Bounds on the lowest ²A₁ and ⁴B₂ levels of LiH₄⁴⁺ (fan of three triangles, R = 1.5 bohr)

Three electrons move in the continuum around fixed nuclei: H(1), H(2), H(3) and H(4) follow each other at steps of 60° on a circle of radius R about Li, where R = 1.5. In atomic units Ĥ = h₁ + h₂ + h₃ + 1/r₁₂ + 1/r₁₃ + 1/r₂₃, with h = −∇²/2 − 3/r_Li − 1/r_H(1) − 1/r_H(2) − 1/r_H(3) − 1/r_H(4). Energies omit the nuclear repulsion, 3·1/1.5 + 4·3/1.5 + 2·1/2.598 + 1/3 ≈ 11.103. The point group is C2v, with Li at (0, 0, −0.37), H(1) at (0, 1.50, −0.37) and H(2) at (0, 0.75, 0.93) and the others placed by symmetry. In each of the sectors ²A₁ (totally symmetric) and ⁴B₂ (transforming like y), the levels are E₀ ≤ E₁ ≤ …, with each multiplet counted once. Enclose E₀.

Bounds are rounded outwards (lower ones and ρ down, upper ones up). Percentage gaps come from the printed numbers.

The simplest bound unites the centres. With the hydrogen-like g_A = −∇²/2 − 7/r_A, h = (3/7)g_Li + (1/7)g_H(1) + (1/7)g_H(2) + (1/7)g_H(3) + (1/7)g_H(4), so dropping the repulsion and filling each g's shells gives at least −55.125 for doublets (1s² 2s) and −36.75 for quartets (1s 2s 2p). The states of h below −1.22 are counted by the eigenvalues above 1 of its Birman–Schwinger kernel. Expanding that in 1925 Sturmians, with a bound on the rest, shows that eigenvalue number 29 is at most 0.969, so there are only 28: 12×a₁ + 7×b₂ + 6×b₁ + 3×a₂. Gaussian orbitals |i⟩ approximate those, and b₁ + 3×a₁ + 2×b₂ more allow for correlation. Bounds on their residuals prove h ≥ Σ eᵢ|i⟩⟨i| − 1.22(1 − P), where P projects on all 34. These are the main ones used below, with their radius about the centre of charge, their mean inverse distance from each kind of centre (which shows where they sit) and their e:

orbital | √⟨r²⟩ | ⟨1/r_Li⟩ | ⟨1/r_H(1)⟩ | ⟨1/r_H(2)⟩ | e
1a₁ | 0.669 | 2.98 | 0.67 | 0.69 | −7.188
2a₁ | 1.29 | 0.97 | 0.57 | 1.08 | −4.125
1b₂ | 1.40 | 0.87 | 0.84 | 0.74 | −4.002
1b₁ | 1.39 | 0.92 | 0.56 | 0.62 | −3.341
3a₁ | 1.7 | 0.87 | 0.83 | 0.53 | −3.322
2b₂ | 1.8 | 0.64 | 0.61 | 0.87 | −2.724
4a₁ | 1.9 | 0.71 | 0.61 | 0.57 | −2.594
1a₂ | 2.0 | 0.57 | 0.54 | 0.52 | −2.269
5a₁ | 2.0 | 0.68 | 0.47 | 0.60 | −2.266

Without repulsion a configuration has its bare energy, the sum of its e. Bazley's projection restores part of the repulsion: by Cauchy–Schwarz, 1/r₁₂ is at least the operator that is (Q r₁₂ Q)⁻¹ on a set Q of orbital pairs and 0 elsewhere. One use of it is to split Ĥ into pairs, as half the sum of hᵢ + hⱼ + 2/rᵢⱼ. Each term is then above −9.936 (³A₁) as a triplet and −11.432 (¹A₁) as a singlet. That gives (3/4)(−9.936 − 11.432) ≥ −16.026 for doublets, which have on average 3/2 pairs of each kind, and (3/2)(−9.936) ≥ −14.904 for quartets, whose three pairs are all triplets. With the three projected repulsions kept together, a state with an electron outside P is only known to lie above the other two electrons' bound plus that electron's −1.22. That is a ceiling on the bounds, at −12.814 − 1.22 = −14.034 for doublets and −10.605 − 1.22 = −11.825 for quartets. With all pairs in Q, the sectors with the lowest bounds are:

sector | lowest configuration | bare | configurations | E₀ ≥
²A₁ | (1a₁)² 2a₁ | −7.188 − 7.188 − 4.125 = −18.501 | 3583 | −15.505
²B₂ | (1a₁)² 1b₂ | −7.188 − 7.188 − 4.002 = −18.378 | 3417 | −15.392
²B₁ | (1a₁)² 1b₁ | −7.188 − 7.188 − 3.341 = −17.717 | 3127 | −14.721
²A₂ | (1a₁)² 1a₂ | −7.188 − 7.188 − 2.269 = −16.645 | 2963 | −14.091
⁴B₂ | 1a₁ 2a₁ 1b₂ | −7.188 − 4.125 − 4.002 = −15.315 | 1560 | −13.362
⁴A₁ | 1a₁ 2a₁ 3a₁ | −7.188 − 4.125 − 3.322 = −14.635 | 1544 | −12.790
⁴B₁ | 1a₁ 2a₁ 1b₁ | −7.188 − 4.125 − 3.341 = −14.654 | 1448 | −12.664
⁴A₂ | 1a₁ 1b₂ 1b₁ | −7.188 − 4.002 − 3.341 = −14.531 | 1432 | −12.531

The next bare energies in ²A₁ are (1a₁)² 3a₁ at −17.698, (1a₁)² 4a₁ at −16.970 and (1a₁)² 5a₁ at −16.642. The next bare energies in ⁴B₂ are 1a₁ 1b₂ 3a₁ at −14.512, 1a₁ 2a₁ 2b₂ at −14.037 and 1a₁ 1b₂ 4a₁ at −13.784. With Q limited to pairs of the lowest orbitals (53 s in all), the ceiling and the first two levels' bounds are:

orbitals | ²A₁ ceiling | E₀ ≥ | E₁ ≥ | ⁴B₂ ceiling | E₀ ≥ | E₁ ≥
2 | −14.206 | −16.309 | −15.755 | −12.411 | −14.662 | −14.514
3 | −14.202 | −16.305 | −15.750 | −11.879 | −13.846 | −13.478
4 | −14.199 | −16.302 | −15.746 | −11.879 | −13.846 | −13.478
6 | −14.173 | −15.718 | −15.548 | −11.875 | −13.463 | −13.108
9 | −14.161 | −15.689 | −15.030 | −11.860 | −13.444 | −12.770
13 | −14.152 | −15.661 | −15.003 | −11.849 | −13.410 | −12.736
28 | −14.137 | −15.635 | −14.970 | −11.842 | −13.393 | −12.711
31 | −14.106 | −15.602 | −14.919 | −11.838 | −13.387 | −12.693
34 | −14.034 | −15.505 | −14.839 | −11.825 | −13.362 | −12.675

For a normalized ψ of K symmetrized correlated Gaussians, λ = ⟨Ĥ⟩ is an upper bound and r = (Ĥ − λ)ψ is the residual. If λ < ρ ≤ E₁, then (Ĥ − E₀)(Ĥ − ρ) ≥ 0, which gives Temple's E₀ ≥ λ − ‖r‖²/(ρ − λ). Even with half its kinetic energy, h is certified to stay above −13. So with T the electrons' kinetic energy and any s > 0, Ĥ + c ≥ (T + s)/2 for c = 39 + s/2. Dividing the product by Ĥ + c discounts the residual's short wavelengths, and gives the weighted bound E₀ ≥ λ − μ(ρ + c)/(ρ − λ) for a certified μ ≥ 2⟨r|(T + s)⁻¹|r⟩. Both norms are rounded up far enough to cover the rounding of λ.

²A₁ has ρ = −14.839, s = 10 and c = 44:

K | λ | ‖r‖² | μ | Temple's bound | weighted bound | seconds
2 | −15.012 | 38.2 | 0.433 | −235.9 | −87.999 | 0.1
4 | −15.164 | 26.8 | 0.190 | −97.7 | −32.212 | 0.3
8 | −15.246 | 17.0 | 0.0982 | −57.1 | −22.282 | 0.7
16 | −15.287 | 14.0 | 0.0500 | −46.6 | −18.542 | 1.4
32 | −15.310 | 7.96 | 0.0178 | −32.3 | −16.413 | 4.9
64 | −15.317 | 4.61 | 0.00566 | −24.97 | −15.663 | 20
128 | −15.320 | 2.61 | 0.00178 | −20.75 | −15.428 | 77

In the last row ρ − λ = 0.481, so the weighted bound subtracts 0.00178·29.161/0.481 ≤ 0.108.

⁴B₂ has ρ = −12.675, s = 10 and c = 44:

K | λ | ‖r‖² | μ | Temple's bound | weighted bound | seconds
2 | −12.954 | 26.7 | 0.409 | −108.7 | −58.875 | 0.07
4 | −13.103 | 19.3 | 0.184 | −58.2 | −26.570 | 0.2
8 | −13.226 | 15.4 | 0.111 | −41.2 | −19.537 | 0.5
16 | −13.283 | 10.8 | 0.0503 | −31.1 | −15.875 | 1.4
32 | −13.306 | 6.57 | 0.0222 | −23.8 | −14.409 | 4.6
64 | −13.315 | 4.04 | 0.00660 | −19.63 | −13.639 | 19
128 | −13.3187 | 1.96 | 0.00198 | −16.37 | −13.4151 | 75

In the last row ρ − λ = 0.6437, so the weighted bound subtracts 0.00198·31.325/0.6437 ≤ 0.0964.

Here are the lower bounds together. In brackets is each one's gap to the best upper bound, relative to the ionization energy (the ion's ground energy, from a separate trial function, less this level's upper bound: −12.673 + 15.320 = 2.647 for ²A₁) and the mean electron repulsion (1.871 for ⁴B₂).

method | ²A₁ | ⁴B₂
united centres | −55.125 (1504%) | −36.75 (1252%)
bare | −18.501 (120%) | −15.315 (107%)
pairs | −16.026 (27%) | −14.904 (85%)
Bazley, 34 orbitals | −15.505 (7.0%) | −13.362 (2.3%)
Temple | −20.75 (205%) | −16.37 (163%)
weighted | −15.428 (4.1%) | −13.4151 (5.2%)
E₀ ∈ | [−15.428, −15.320] | [−13.362, −13.3187]

⁴B₂ − ²A₁ is in [1.958, 2.1093], and the first row whose bound on ⁴B₂ proves that order is "bare". Adding at least 11.103 for the centres puts ²A₁ above −4.325, at least 3.397 above separated ground-state Li⁺ + H + H⁺ + H⁺ + H⁺ (at most −(3 − 5/16)² − 1/2 ≤ −7.722, by a screened 1s² trial function). Adding at least 11.103 for the centres puts ⁴B₂ above −2.259, at least 3.241 above separated ground-state Li²⁺ + H + H + H⁺ + H⁺ (−9/2 − 1/2 − 1/2 = −5.5). With only ²B₂ ≥ −15.392 from Bazley's projection, this does not prove ²A₁ to be the lowest doublet. The lowest quartet is ⁴B₂, as the same methods give ⁴A₁ ≥ −12.790, ⁴B₁ ≥ −12.664 and ⁴A₂ ≥ −12.531. The last trial functions have these means, which are not bounds (Σ runs over the electrons or their pairs, and equivalent centres are averaged):

state | kinetic energy | r₁₂ | Σ1/rᵢⱼ | Σ1/r_Li | Σ1/r_H(1) | Σ1/r_H(2)
²A₁ | 8.765 | 1.46 | 2.898 | 6.129 | 1.879 | 2.419
⁴B₂ | 7.511 | 1.87 | 1.871 | 4.564 | 2.072 | 2.433